Li₃He¹⁰⁺ as a tall trigonal pyramid: a lower bound from the local energy of a combination of Slater functions

An electron moves around these fixed nuclei, with positions (x, y, z) in bohr:
  1: charge 2 at (0, 0, 0.546)
  2: charge 3 at (0.277, 0, −0.054)
  3: charge 3 at (−0.139, 0.24, −0.054)
  4: charge 3 at (−0.139, −0.24, −0.054)
E is the ground-state energy. In atomic units, without the constant repulsion between the nuclei, H = −∇²/2 + V, where V is the sum over the nuclei of −(charge)/(distance from the nucleus). Write Δ for ∇².
A variational calculation with many Gaussians gives E ≈ −22.10 (computed). The task is to prove a lower bound without a basis set.

Terms that are alike share a coefficient, and are written as sums:
  Σ is over all the nuclei
  Σ_A is over nucleus 1
  Σ_B is over nuclei 2, 3 and 4
  Σ_K is over the pairs (2, 3), (2, 4) and (3, 4), 0.48 apart
  Σ_L is over the pairs (1, 2), (1, 3) and (1, 4), 0.66 apart
  Σ_T is over the triple (2, 3, 4)
Inside a sum, a, b and d are the electron's distances from the first, second and third nucleus. So |∇a| = 1 and Δa = 2/a, and c = ∇a·∇b is the cosine of the angle between the directions to the two nuclei. Also r² = x² + y² + z².

For a positive function P, which may have cusps but no kink across a surface, the local energy of φ = P is
  W = Hφ/φ = V − ΔP/(2P).
For any state ψ, integration by parts gives ⟨ψ|H − W|ψ⟩ = ∫|∇ψ − ψ∇φ/φ|²/2 ≥ 0, so E ≥ inf W (Barta's inequality). If P is a linear combination of fixed functions, W ≥ a given bound is one linear constraint on the coefficients for each point, so the best bound comes from linear programs, and needs no integrals. Only a few constraints are active. Adding a multiple of f to P changes W at the rate ((V − W)f − Δf/2)/P. The sum of these rates, weighted by the active constraints' Lagrange multipliers, is the rate at which the best bound starts to change, so it gives the coefficient's sign. The exception is an f that outgrows P far away, as a negative coefficient would then make P negative. Limits are for ε → 0⁺. Where W diverges, the constraint is that its leading coefficient is not negative, and the rates are those of that coefficient. The rates use the printed coefficients. Multipliers and optimized values are only computed. The multipliers add up to 1, apart from those where W diverges, and negligible ones are left out. “Proved” means that P > 0 and W ≥ the bound were verified for all configurations by interval arithmetic on boxes, with 1/r as a coordinate far away, and with each pole bounded through its coefficient. Proved bounds are rounded down, and the gaps and their percentages come from the bounds and E as printed.

Far away, W tends to −k²/2 if P falls off as exp(−kr), so the bound can only approach E if k ≤ √(−2E) ≈ 6.65. Start with equal orbitals on all the nuclei, P = Σ(exp(−6.2a)). At a nucleus, W has a pole with coefficient 6.2/P minus the charge. For one nucleus of each kind:
  nucleus 1: P ≈ 1.050, coefficient 3.905
  nucleus 2: P ≈ 1.118, coefficient 2.546
No pole is negative, and E ≥ −33.5 is proved, which leaves a gap of 11 to the computed E. W is lowest at (0, 0, 0.03), 0.29 from nuclei 2, 3 and 4, which is constraint (1).

Each new term comes from a scan of simple ones, with exponents and constants sized from the variational calculation. Every candidate in turn is added, with all the coefficients roughly optimized, and is set aside if that fails or makes them very large. One of the rest is picked by how close its bound comes to the computed E, with a penalty for a long formula. The other candidates shown are sampled afterwards, favouring those that gain, but leaving out any that beat it or nearly tie. Pairs of the candidates shown are tried too, though some may be skipped. A pair is kept only if it looks clearly better than those tried that include the term picked and have no tiny coefficient. The search also tries dropping a term that it added earlier. These tries are reported only when they are adopted.

Round 1. About 80 candidates are tried for a term βf, including these:
  f = Σ_B(a³ exp(−6.2a)), Δf = Σ_B((12a − 49.6a² + 38.44a³) exp(−6.2a)). It outgrows P far away, so β ≥ 0.
  f = z² exp(−10√(0.1 + r²)), Δf = (2 + 100r²z²/(0.1 + r²) + 10r²z²/((0.1 + r²)√(0.1 + r²)) − 70z²/√(0.1 + r²)) exp(−10√(0.1 + r²)).
  f = exp(−6.2√(0.1 + r²)), Δf = (38.44r²/(0.1 + r²) + 6.2r²/((0.1 + r²)√(0.1 + r²)) − 18.6/√(0.1 + r²)) exp(−6.2√(0.1 + r²)).
  f = Σ_A(a² exp(−20a)), Δf = Σ_A((6 − 120a + 400a²) exp(−20a)).
  f = exp(−6.2√(0.3 + r²)), Δf = (38.44r²/(0.3 + r²) + 6.2r²/((0.3 + r²)√(0.3 + r²)) − 18.6/√(0.3 + r²)) exp(−6.2√(0.3 + r²)).
  f = Σ_L(exp(−1.24a − 4.96b)), Δf = Σ_L((−2.48/a − 9.92/b + 1.5376(17 + 8c)) exp(−1.24a − 4.96b)).
  f = Σ_L((b − a) exp(−6.2b)), Δf = Σ_L((−2/a + 2/b − 12.4(b − a)/b + 12.4(c − 1) + 38.44(b − a)) exp(−6.2b)).
With all the coefficients optimized again:
  f | rate at (1) | best β | bound
  Σ_B(a³ exp(−6.2a)) | −0.15 | no gain (meaning under about 1% of what is left to gain)
  z² exp(−10√(0.1 + r²)) | −0.070 | −4.2 | −33.3
  exp(−6.2√(0.1 + r²)) | 7.1 | 7.6 | −24.4
  Σ_A(a² exp(−20a)) | −0.0016 | −120 | −33.3
  exp(−6.2√(0.3 + r²)) | 0.95 | 22 | −26.1
  Σ_L(exp(−1.24a − 4.96b)) | 4.7 | 48 | −30.0
  Σ_L((b − a) exp(−6.2b)) | 5.8 | 0.92 | −29.1
Keep exp(−6.2√(0.1 + r²)), so that P = Σ(exp(−6.2a)) + β exp(−6.2√(0.1 + r²)).
With β = 7.6, E ≥ −24.4 is proved, which leaves a gap of 2.3.
At the optimum, the active constraints are:
  (1) (−0.16, 0.28, 0.33), 0.39 from nuclei 1 and 3: multiplier 0.85
  (2) (−0.097, 0.166, −0.05), 0.085 from nucleus 3: multiplier 0.15

Round 2. About 80 candidates are tried for a term γf, including these:
  f = Σ_B(a² exp(−6.2a)), Δf = Σ_B((6 − 37.2a + 38.44a²) exp(−6.2a)). It outgrows P far away, so γ ≥ 0.
  f = z exp(−6.2√(0.3 + r²))/(0.3 + r²), Δf = (−31z/((0.3 + r²)√(0.3 + r²)) − 10z/(0.3 + r²)² + 38.44r²z/(0.3 + r²)² + 31r²z/((0.3 + r²)²√(0.3 + r²)) + 8r²z/(0.3 + r²)³) exp(−6.2√(0.3 + r²)).
  f = Σ_L((a² − b²) exp(−10a)), Δf = Σ_L((−60a + 20b²/a + 100a² − 100b² + 40bc) exp(−10a)).
  f = Σ_A(exp(−6.2a)/(1 + a)), Δf = Σ_A((−12.4/(a(1 + a)) + 38.44/(1 + a) − 2/(a(1 + a)²) + 12.4/(1 + a)² + 2/(1 + a)³) exp(−6.2a)).
  f = Σ_A(a² exp(−20a)).
  f = Σ_T((a + b + d) exp(−2.1a − 2.1b − 2.1d)).
  f = Σ_A(a exp(−20a)), Δf = Σ_A((2/a − 80 + 400a) exp(−20a)).
With all the coefficients optimized again:
  f | rates at (1), (2) | weighted sum | best γ | bound
  Σ_B(a² exp(−6.2a)) | 0.48, −1.0 | 0.26 | 0.80 | −24.25
  z exp(−6.2√(0.3 + r²))/(0.3 + r²) | 0.22, −0.016 | 0.18 | 1.2 | −24.15
  Σ_L((a² − b²) exp(−10a)) | 1.4, −0.023 | 1.2 | 0.36 | −24.05
  Σ_A(exp(−6.2a)/(1 + a)) | −0.60, −0.34 | −0.56 | −0.64 | −23.99
  Σ_A(a² exp(−20a)) | −0.0089, −0.00013 | −0.0076 | −51 | −24.09
  Σ_T((a + b + d) exp(−2.1a − 2.1b − 2.1d)) | 0.42, −1.1 | 0.19 | 1.0 | −24.25
  Σ_A(a exp(−20a)) | −0.037, −0.00025 | −0.031 | −9.7 | −24.17
Keep Σ_A(exp(−6.2a)/(1 + a)), so that P = Σ(exp(−6.2a)) + β exp(−6.2√(0.1 + r²)) + γ Σ_A(exp(−6.2a)/(1 + a)).
With γ = −0.6 and β = 7.3, E ≥ −24.03 is proved, which leaves a gap of 1.9.

Round 3. So far k = 6.2. Try other values in P = Σ(exp(−ka)) + β exp(−k√(0.1 + r²)) + γ Σ_A(exp(−ka)/(1 + a)), optimizing the coefficients for each:
  k = 4.7: −26.86
  k = 5.3: −25.17
  k = 5.7: −24.21
  k = 6.2: −23.99
  k = 6.6: −24.98
So k stays at 6.2.

Round 4. About 80 candidates are tried for a term δf, including these:
  f = Σ_T((a + b + d) exp(−2.1a − 2.1b − 2.1d)).
  f = Σ_K((a² − b²) exp(−10a) + (b² − a²) exp(−10b)), Δf = Σ_K((−60a + 20b²/a + 100a² − 100b² + 40bc) exp(−10a) + (20a²/b − 60b − 100a² + 40ac + 100b²) exp(−10b)).
  f = exp(−10√(0.1 + r²)), Δf = (100r²/(0.1 + r²) + 10r²/((0.1 + r²)√(0.1 + r²)) − 30/√(0.1 + r²)) exp(−10√(0.1 + r²)).
  f = Σ_L((a − b)² exp(−3.1a − 3.1b)), Δf = Σ_L((4(a − b)/a − 6.2(a − b)²/a − 4(a − b)/b − 6.2(a − b)²/b + 4(1 − c) + 19.22(1 + c)(a − b)²) exp(−3.1a − 3.1b)).
With all the coefficients optimized again:
  f | best δ | bound
  Σ_T((a + b + d) exp(−2.1a − 2.1b − 2.1d)) | 0.63 | −23.94
  Σ_K((a² − b²) exp(−10a) + (b² − a²) exp(−10b)) | 0.37 | −23.84
  exp(−10√(0.1 + r²)) | −3.1 | −23.75
  Σ_L((a − b)² exp(−3.1a − 3.1b)) | −0.14 | −23.92
Keep exp(−10√(0.1 + r²)), so that P = Σ(exp(−6.2a)) + β exp(−6.2√(0.1 + r²)) + γ Σ_A(exp(−6.2a)/(1 + a)) + δ exp(−10√(0.1 + r²)).
With δ = −3, γ = −0.6 and β = 7, E ≥ −23.78 is proved, which leaves a gap of 1.7.

Round 5. About 80 candidates are tried for a term ηf, including these:
  f = Σ_B(exp(−20a)), Δf = Σ_B((400 − 40/a) exp(−20a)).
  f = Σ_K((a² − b²) exp(−10a) + (b² − a²) exp(−10b)).
  f = Σ_K(exp(−5a − 5b)), Δf = Σ_K((−10/a − 10/b + 50 + 50c) exp(−5a − 5b)).
  f = Σ_K((a − b) exp(−6.2a) + (b − a) exp(−6.2b)), Δf = Σ_K((2/a − 12.4(a − b)/a − 2/b + 12.4(c − 1) + 38.44(a − b)) exp(−6.2a) + (−2/a + 2/b − 12.4(b − a)/b + 12.4(c − 1) + 38.44(b − a)) exp(−6.2b)).
  f = Σ_L((b² − a²) exp(−20b)), Δf = Σ_L((40a²/b − 120b − 400a² + 80ac + 400b²) exp(−20b)).
  f = Σ_L(exp(−1.24a − 4.96b)).
  f = Σ_L((b² − a²) exp(−10b)), Δf = Σ_L((20a²/b − 60b − 100a² + 40ac + 100b²) exp(−10b)).
With all the coefficients optimized again:
  f | best η | bound
  Σ_B(exp(−20a)) | −0.088 | −23.59
  Σ_K((a² − b²) exp(−10a) + (b² − a²) exp(−10b)) | 0.43 | −22.93
  Σ_K(exp(−5a − 5b)) | 0.79 | −23.09
  Σ_K((a − b) exp(−6.2a) + (b − a) exp(−6.2b)) | 0.34 | −22.83
  Σ_L((b² − a²) exp(−20b)) | 0.20 | −23.55
  Σ_L(exp(−1.24a − 4.96b)) | no gain
  Σ_L((b² − a²) exp(−10b)) | 0.15 | −23.72
Keep Σ_K((a − b) exp(−6.2a) + (b − a) exp(−6.2b)), so that P = Σ(exp(−6.2a)) + β exp(−6.2√(0.1 + r²)) + γ Σ_A(exp(−6.2a)/(1 + a)) + δ exp(−10√(0.1 + r²)) + η Σ_K((a − b) exp(−6.2a) + (b − a) exp(−6.2b)).
With η = 0.34, δ = −7.1, γ = −0.7 and β = 5.46, E ≥ −22.85 is proved, which leaves a gap of 0.75.
At the optimum, the active constraints are:
  (1) (−0.163, 0.28, 0.095), 0.16 from nucleus 3: multiplier 0.37
  (2) (0, 0, 0.34), 0.21 from nucleus 1: multiplier 0.3
  (3) (−0.07, 0.12, −0.02), 0.14 from nucleus 3: multiplier 0.2
  (4) (−0.2, 0.34, 0.3), 0.37 from nucleus 3: multiplier 0.12
  (5) (0, 0, −0.03), 0.28 from nuclei 2, 3 and 4: multiplier 0.01

Round 6. About 70 candidates are tried for a term ζf, including these:
  f = z² exp(−10√(0.1 + r²)).
  f = Σ_T(exp(−2.1a − 2.1b − 2.1d)).
  f = Σ_T(abd exp(−2.1a − 2.1b − 2.1d)).
  f = Σ_K((a + b) exp(−3.1a − 3.1b)), Δf = Σ_K((2/a − 6.2(a + b)/a + 2/b − 6.2(a + b)/b − 12.4(1 + c) + 19.22(1 + c)(a + b)) exp(−3.1a − 3.1b)). It outgrows P far away, so ζ ≥ 0.
  f = Σ_L(exp(−1.24a − 4.96b)).
With all the coefficients optimized again:
  f | rates at (1), (2), (3), (4), (5) | weighted sum | best ζ | bound
  z² exp(−10√(0.1 + r²)) | −0.011, 0.063, −0.031, 0.0082, −0.038 | 0.0092 | 2.5 | −22.82
  Σ_T(exp(−2.1a − 2.1b − 2.1d)) | −0.44, −0.55, 1.1, −0.29, 1.6 | −0.13 | −0.34 | −22.79
  Σ_T(abd exp(−2.1a − 2.1b − 2.1d)) | −0.12, 0.011, −0.098, 0.13, −0.036 | −0.045 | no gain
  Σ_K((a + b) exp(−3.1a − 3.1b)) | −0.15, −0.51, −2.0, 1.2, −0.83 | −0.47 | no gain
  Σ_L(exp(−1.24a − 4.96b)) | 3.5, 1.1, −0.40, 1.5, −2.0 | 1.7 | 0.33 | −22.57
Keep Σ_L(exp(−1.24a − 4.96b)), so that P = Σ(exp(−6.2a)) + β exp(−6.2√(0.1 + r²)) + γ Σ_A(exp(−6.2a)/(1 + a)) + δ exp(−10√(0.1 + r²)) + η Σ_K((a − b) exp(−6.2a) + (b − a) exp(−6.2b)) + ζ Σ_L(exp(−1.24a − 4.96b)).
With ζ = 0.3, η = 0.37, δ = −6.4, γ = −0.72 and β = 5.4, E ≥ −22.58 is proved, which leaves a gap of 0.48.
At the optimum, the active constraints are:
  (1) (−0.25, 0.43, −0.1), 0.22 from nucleus 3: multiplier 0.32
  (2) (−0.07, 0.11, −0.09), 0.15 from nucleus 3: multiplier 0.29
  (3) (−0.54, 0, 0.33), 0.58 from nucleus 1: multiplier 0.24
  (4) (0, 0, 0.35), 0.20 from nucleus 1: multiplier 0.15

Round 7. About 70 candidates are tried for a term κf, including these:
  f = Σ_L(exp(−6.2b)/(1 + a)), Δf = Σ_L((−12.4/(b(1 + a)) + 38.44/(1 + a) − 2/(a(1 + a)²) + 12.4c/(1 + a)² + 2/(1 + a)³) exp(−6.2b)).
  f = Σ_L(exp(−6.2b)/(0.3 + a)), Δf = Σ_L((−12.4/(b(0.3 + a)) + 38.44/(0.3 + a) − 2/(a(0.3 + a)²) + 12.4c/(0.3 + a)² + 2/(0.3 + a)³) exp(−6.2b)).
  f = Σ_B(exp(−6.2a)/(0.3 + a)), Δf = Σ_B((−12.4/(a(0.3 + a)) + 38.44/(0.3 + a) − 2/(a(0.3 + a)²) + 12.4/(0.3 + a)² + 2/(0.3 + a)³) exp(−6.2a)).
  f = r² exp(−6.2√(0.1 + r²)), Δf = (6 + 38.44r⁴/(0.1 + r²) + 6.2r⁴/((0.1 + r²)√(0.1 + r²)) − 43.4r²/√(0.1 + r²)) exp(−6.2√(0.1 + r²)). It outgrows P far away, so κ ≥ 0.
  f = Σ_L((a − b)² exp(−3.1a − 3.1b)).
  f = Σ_B(a exp(−10a)), Δf = Σ_B((2/a − 40 + 100a) exp(−10a)).
  f = Σ_A(a³ exp(−6.2a)), Δf = Σ_A((12a − 49.6a² + 38.44a³) exp(−6.2a)). It outgrows P far away, so κ ≥ 0.
With all the coefficients optimized again:
  f | rates at (1), (2), (3), (4) | weighted sum | best κ | bound
  Σ_L(exp(−6.2b)/(1 + a)) | 0.93, −1.1, −0.97, −1.0 | −0.40 | −0.36 | −22.46
  Σ_L(exp(−6.2b)/(0.3 + a)) | 0.37, −2.2, −2.3, 2.1 | −0.76 | −0.072 | −22.54
  Σ_B(exp(−6.2a)/(0.3 + a)) | −2.3, −7.1, −3.7, −6.4 | −4.6 | −0.016 | −22.52
  r² exp(−6.2√(0.1 + r²)) | 0.088, −0.21, 0.36, 0.016 | 0.056 | 0.27 | −22.56
  Σ_L((a − b)² exp(−3.1a − 3.1b)) | 0.27, 0.041, −0.48, −0.39 | −0.075 | −0.17 | −22.56
  Σ_B(a exp(−10a)) | 1.0, 0.32, −0.30, −0.38 | 0.28 | 0.17 | −22.52
  Σ_A(a³ exp(−6.2a)) | 0.0014, −0.054, 0.44, −0.22 | 0.057 | no gain
Keep Σ_L(exp(−6.2b)/(1 + a)), so that P = Σ(exp(−6.2a)) + β exp(−6.2√(0.1 + r²)) + γ Σ_A(exp(−6.2a)/(1 + a)) + δ exp(−10√(0.1 + r²)) + η Σ_K((a − b) exp(−6.2a) + (b − a) exp(−6.2b)) + ζ Σ_L(exp(−1.24a − 4.96b)) + κ Σ_L(exp(−6.2b)/(1 + a)).
With κ = −0.4, ζ = 0.41, η = 0.32, δ = −4.3, γ = −0.758 and β = 3.9, E ≥ −22.48 is proved, which leaves a gap of 0.38.

In all, P = Σ(exp(−6.2a)) + 3.9 exp(−6.2√(0.1 + r²)) − 0.758 Σ_A(exp(−6.2a)/(1 + a)) − 4.3 exp(−10√(0.1 + r²)) + 0.32 Σ_K((a − b) exp(−6.2a) + (b − a) exp(−6.2b)) + 0.41 Σ_L(exp(−1.24a − 4.96b)) − 0.4 Σ_L(exp(−6.2b)/(1 + a))
gives E ≥ −22.48. The gap is 1.7% of the binding energy, −E.